Building Bazley's bound for ¹Σ⁺, ³Σ⁺ and ³Π in BeLiH⁶⁺ (line, R = 1 bohr)

Two electrons move in the continuum around fixed nuclei: Be, H and Li lie on a line in that order, with spacing R, where R = 1. In atomic units Ĥ = h₁ + h₂ + 1/r₁₂, with h = −∇²/2 − 4/r_Be − 1/r_H − 3/r_Li. Energies omit the nuclear repulsion, 3/1 + 4/1 + 12/2 = 13. The point group is C∞v, of whose rotations about the z axis only multiples of 45° are used to sort the states. In each of the sectors ¹Σ⁺ (totally symmetric), ³Σ⁺ and ³Π (transforming like x), the levels are E₀ ≤ E₁ ≤ …, with each multiplet counted once. Which configurations carry the lower bound on E₀?

Bounds are rounded outwards (lower ones down, upper ones up). Gaps and percentages come from the printed numbers.

The states of h below −1.69 are counted by the eigenvalues above 1 of its Birman–Schwinger kernel. Expanding that in 1950 Sturmians, with a bound on the rest, shows that eigenvalue number 26 is at most 0.982, so there are only 25: 9×σ + 5×π + 2×δ + φ. Gaussian orbitals |i⟩ approximate those, and δ + 5×σ + 3×π more, marked °, allow for correlation. Bounds on their residuals prove h ≥ Σ eᵢ|i⟩⟨i| − 1.69(1 − P), where P projects on all 38. These are the main ones used below, with their radius about the centre of charge, their mean inverse distance from each kind of centre (which shows where they sit) and their e:

orbital | √⟨r²⟩ | ⟨1/r_Be⟩ | ⟨1/r_H⟩ | ⟨1/r_Li⟩ | e
1σ | 0.947 | 3.97 | 1.04 | 0.51 | −10.538
2σ | 1.15 | 0.57 | 1.18 | 2.83 | −7.640
3σ | 0.960 | 1.14 | 1.72 | 1.20 | −5.344
1π | 1.28 | 0.99 | 0.93 | 0.63 | −4.373
4σ | 1.8 | 1.06 | 0.65 | 0.43 | −3.728
2π | 1.6 | 0.71 | 0.75 | 0.83 | −3.417
5σ | 2.0 | 0.53 | 0.69 | 0.80 | −3.143
3π | 2.5 | 0.53 | 0.56 | 0.43 | −2.360
4π | 2.2 | 0.57 | 0.54 | 0.58 | −2.201
8σ | 3.1 | 0.52 | 0.41 | 0.32 | −2.031
5π | 3.1 | 0.42 | 0.43 | 0.44 | −1.896
9σ | 3.5 | 0.37 | 0.41 | 0.42 | −1.785
6π° | 1.9 | 0.87 | 1.11 | 0.62 | −1.155
12σ° | 1.9 | 1.50 | 1.00 | 1.19 | −0.489
8π° | 1.9 | 1.29 | 0.81 | 0.88 | −0.471
13σ° | 2.0 | 2.04 | 0.85 | 1.35 | −0.102

Without repulsion a configuration has its bare energy, the sum of its e. A state with an electron outside P is only known to lie above −10.538 − 1.69 = −12.228, a ceiling on every bound from these orbitals. Bazley's projection restores part of the repulsion: by Cauchy–Schwarz, 1/r₁₂ is at least the operator that is (Q r₁₂ Q)⁻¹ on a set Q of configurations and 0 elsewhere, so that replacement lowers every level. A bound is set either by an eigenvalue of the matrix inside Q or by something left outside. Q starts from the lowest configuration. Each later step adds the lowest one outside if that holds the bound down, and otherwise the one that gains most at that step. The first few give a certificate: with their bare energies D on a diagonal and a rounded matrix M ≥ Q r₁₂ Q, completing squares in D + M⁻¹ − x leaves as many negative ones as there are eigenvalues below x. That is done with the exact M⁻¹ and shown rounded, without terms under 0.0005, and rounding M and x can leave it a little below the table's row for the same configurations. The conclusions use each table's last row, and not these short certificates.

¹Σ⁺ has 14·15/2 (σ⊗σ) + 8·9/2 (π⊗π) + 3·4/2 (δ⊗δ) + 1·2/2 (φ⊗φ) = 148 configurations. From above, 256 correlated Gaussians give −18.7625, which leaves 2.3135 to recover from bare (1σ)².

added to Q | its bare energy | bound set by | E₀ ≥ | recovered
(1σ)² | −10.538 − 10.538 = −21.076 | Q's matrix | −19.273 | 77.9%
1σ 4σ | −10.538 − 3.728 = −14.266 | Q's matrix | −19.237 | 79.5%
1σ 3σ | −10.538 − 5.344 = −15.882 | Q's matrix | −19.215 | 80.4%
1σ 13σ° | −10.538 − 0.102 = −10.640 | Q's matrix | −19.201 | 81.0%
1σ 12σ° | −10.538 − 0.489 = −11.027 | Q's matrix | −19.175 | 82.2%
1σ 8σ | −10.538 − 2.031 = −12.569 | Q's matrix | −19.147 | 83.4%
1σ 2σ | −10.538 − 7.640 = −18.178 | Q's matrix | −19.138 | 83.8%
all 148 |  | Q's matrix | −18.970 | 91.0%

For the first three, with x = −19.221:

rows of M | rows of M⁻¹, to four decimals | diagonal of D + M⁻¹ − x
0.556  −0.131  −0.107 | 1.8665  0.1674  0.1480 | 0.0115
−0.131  1.379  0.092 | 0.1674  0.7438  −0.0406 | 5.6988
−0.107  0.092  1.245 | 0.1480  −0.0406  0.8189 | 4.1579

The quadratic form is about 5.699(v₂ + 0.029v₁ − 0.007v₃)² + 4.158(v₃ + 0.036v₁)² + 0.0012v₁². Outside Q nothing is below 1σ 2σ at −18.178, so E₀ ≥ −19.221, against the table's −19.215.

³Σ⁺ has 14·13/2 (σ⊗σ) + 8·7/2 (π⊗π) + 3·2/2 (δ⊗δ) = 122 configurations. From above, 256 correlated Gaussians give −17.6141, which leaves 0.5639 to recover from bare 1σ 2σ.

added to Q | its bare energy | bound set by | E₀ ≥ | recovered
1σ 2σ | −10.538 − 7.640 = −18.178 | Q's matrix | −17.655 | 92.7%
1σ 3σ | −10.538 − 5.344 = −15.882 | Q's matrix | −17.642 | 95.1%
2σ 3σ | −7.640 − 5.344 = −12.984 | Q's matrix | −17.638 | 95.8%
1σ 5σ | −10.538 − 3.143 = −13.681 | Q's matrix | −17.636 | 96.1%
2σ 4σ | −7.640 − 3.728 = −11.368 | Q's matrix | −17.634 | 96.5%
1σ 13σ° | −10.538 − 0.102 = −10.640 | Q's matrix | −17.633 | 96.6%
1σ 9σ | −10.538 − 1.785 = −12.323 | Q's matrix | −17.632 | 96.8%
all 122 |  | Q's matrix | −17.626 | 97.9%

For the first three, with x = −17.639:

rows of M | rows of M⁻¹, to four decimals | diagonal of D + M⁻¹ − x
1.911  −0.293  −0.162 | 0.5466  0.1193  0.0590 | 0.0076
−0.293  1.323  0.040 | 0.1193  0.7825  −0.0084 | 2.5395
−0.162  0.040  1.421 | 0.0590  −0.0084  0.7107 | 5.3657

The quadratic form is about 5.366(v₃ + 0.011v₁ − 0.002v₂)² + 2.540(v₂ + 0.047v₁)² + 0.0013v₁². Outside Q nothing is below 1σ 4σ at −14.266, so E₀ ≥ −17.639, against the table's −17.638.

³Π has 14·8 (σ⊗π) + 8·3 (π⊗δ) + 3·1 (δ⊗φ) = 139 configurations. From above, 256 correlated Gaussians give −14.0831, which leaves 0.8279 to recover from bare 1σ 1π.

added to Q | its bare energy | bound set by | E₀ ≥ | recovered
1σ 1π | −10.538 − 4.373 = −14.911 | Q's matrix | −14.165 | 90.1%
1σ 3π | −10.538 − 2.360 = −12.898 | Q's matrix | −14.152 | 91.7%
1σ 2π | −10.538 − 3.417 = −13.955 | Q's matrix | −14.143 | 92.8%
1σ 6π° | −10.538 − 1.155 = −11.693 | Q's matrix | −14.135 | 93.7%
1π 4σ | −4.373 − 3.728 = −8.101 | Q's matrix | −14.131 | 94.2%
1σ 8π° | −10.538 − 0.471 = −11.009 | Q's matrix | −14.128 | 94.6%
1σ 5π | −10.538 − 1.896 = −12.434 | Q's matrix | −14.126 | 94.8%
all 139 |  | Q's matrix | −14.097 | 98.3%

For the first three, with x = −14.144:

rows of M | rows of M⁻¹, to four decimals | diagonal of D + M⁻¹ − x
1.340  −0.271  −0.346 | 0.7979  0.0786  0.1385 | 0.0309
−0.271  2.376  0.213 | 0.0786  0.4330  −0.0347 | 1.6790
−0.346  0.213  1.872 | 0.1385  −0.0347  0.5637 | 0.7527

The quadratic form is about 1.679(v₂ + 0.047v₁ − 0.021v₃)² + 0.752(v₃ + 0.186v₁)² + 0.0011v₁². Outside Q nothing is below 1σ 4π at −12.739, so E₀ ≥ −14.144, against the table's −14.143.

Taking out of the full Q every configuration with an orbital of one symmetry lowers the bounds by:

orbitals | ¹Σ⁺ | ³Σ⁺ | ³Π
σ | 2.106 (to bare (1σ)²) | 0.552 (to bare 1σ 2σ) | 0.814 (to bare 1σ 1π)
π | 0.047 | 0.001 | 0.814 (to bare 1σ 1π)
δ | under 0.001 | under 0.001 | 0.006
φ | under 0.001 | unused | under 0.001

The full bounds took 19 s. In the vector that attains each (uncertified), the slack comes from the projected repulsion and from replacing h by e. Those two parts reach from the unrounded bound up to that vector's own true energy, and so need not add up to the gap to the Gaussians' upper bound. That gap is also given relative to the ionization energy (the ion's ground energy, from a separate trial function, less this level's upper bound: −10.533 + 18.762 = 8.229 for ¹Σ⁺, −10.533 + 17.614 = 7.081 for ³Σ⁺, −10.533 + 14.083 = 3.550 for ³Π).

sector | leading weights | true − projected repulsion | ⟨h₁ + h₂⟩ − bare | gap
¹Σ⁺ | (1σ)² 0.982, 1σ 2σ 0.0070, 1σ 3σ 0.0038 | 2.2167 − 2.0083 = 0.2084 | 0.0201 | 0.2075 (2.5%)
³Σ⁺ | 1σ 2σ 0.997, 1σ 3σ 0.0024, 2σ 3σ 0.00012 | 0.5457 − 0.5450 = 0.0007 | 0.0111 | 0.0119 (0.17%)
³Π | 1σ 1π 0.940, 1σ 2π 0.052, 1σ 3π 0.0049 | 0.7513 − 0.7441 = 0.0072 | 0.0092 | 0.0139 (0.39%)